Bose–Bose mixture on the rhombic chain at filling 1 + 1

Each site of the infinite rhombic chain (each hub A is linked to the next through two B sites in parallel) holds any number of bosons a and b, with n = n_a + n_b. An A site (1/3 of all) has 4 neighbours, and a B site has 2 neighbours.
H = −Σ_⟨ij⟩ K_ij + Σ u_i, with K_ij = a_i†a_j + b_i†b_j + h.c. and u = (5/2)n_a(n_a − 1) + (5/2)n_b(n_b − 1) + (5/2)n_a n_b.
Bound e, the lowest energy per site at mean density ⟨n_a⟩ = 1 and ⟨n_b⟩ = 1.

Bounds and percentage ranges are rounded outwards (lower ends down, upper ends up), and the tail's coefficients down. Gaps and other percentages come from the printed numbers.

Anderson's bound writes H as a sum of overlapping cluster Hamiltonians h, each at least its lowest level. A chemical potential handles the density: replacing u by v = u − 4n shifts e by −8. Each h conserves N = Σ n, so small N can be diagonalized (levels at or near the minimum are rounded down, to certified floors). For the tail of large N, h is bounded by a sum of one-site floors, since ±K_ij ≤ n_i + n_j, and minimizing over the composition gives u ≥ (15/8)n² − (5/2)n.
A bond, from A to B, has h = −K₁₂ + ¼v₁ + ½v₂. For N = 0…7 the lowest levels, with their (N_a, N_b), are 0, −2.618 (1, 0), −4.658 (1, 1), −5.9 (2, 1), −6.7265 (2, 2), −6.719 (3, 2), −6.296 (3, 3), −5.059 (4, 3). For whole n the floor is 0.46875n² − 2.625n ≥ 2n − 11.407 on A and 0.9375n² − 4.25n ≥ 2n − 10.3125 on B, so h ≥ 2N − 21.7195, which is at least −5.7195 from N = 8 on. So e ≥ 8 + 4/3 × (−6.7265) ≥ −0.969.

Trial states bound e from above. The best Gutzwiller product of one-site states that was found has probabilities P(0), P(1), … ≈ 0.022, 0.203, 0.422, 0.273, 0.070, 0.009, 0.001, <0.001, … with |⟨a⟩| = 0.98 and |⟨b⟩| = 0.98 on A, and 0.025, 0.276, 0.493, 0.183, 0.022, 0.001, <0.001, … with |⟨a⟩| = 0.86 and |⟨b⟩| = 0.86 on B. From its unrounded amplitudes, on-site energy 4.6352 and hopping −4.518 give e ≤ 0.118. Products of clusters of 2 and 1 sites, holding 1/4 of the bonds, give 0.080. Matrix-product states of bond dimension 2, 4 and 8 give −0.004, −0.076 and −0.109.

In the table, a cluster's bonds first have equal weights within a class, each with its share of its ends. Then each u, n_a, n_b and bond gets its own weight. The chemical potential is optimized for every entry. Sectors up to the listed N are certified one by one, on symmetric states, which hold the lowest level by Perron–Frobenius. Gaps from the reweighted bounds to −0.109 are relative to T = 4.59, the size of the hopping energy in the matrix-product state.
clusters | sites | N ≤ | states in the largest sector | e ≥ (equal) | e ≥ (reweighted) | gap | seconds
bonds | 2 | 18 | 100 | −0.969 | −0.969 | 19% | 1
pairs of adjacent bonds | 3, 3 | 13 | 512 | −0.600 | −0.530 | 9.2% | 7
4-rings | 4 | 16 | 7125 | −0.414 | −0.414 | 6.6% | 9

At the optimum the 4-site cluster has N = 8 and 9 with weights 0.85 and 0.15. Thus −0.414 ≤ e ≤ −0.109, and the Gutzwiller bound is too high by 4.9% to 12% of T.

With the hopping scaled by s, using reweighted pairs of adjacent bonds:
s | e ≥ | Gutzwiller e ≤
1/4 | 2.288 | 2.501
1/2 | 1.607 | 2.110
3/4 | 0.611 | 1.197
5/4 | −1.748 | −1.046
3/2 | −3.009 | −2.262
2 | −5.614 | −4.790
As e is concave in s, the true hopping energy at s = 1 is at least (−5.614 + 0.109)/1 = −5.505 and at most (−0.109 − 1.607)/0.5 = −3.432.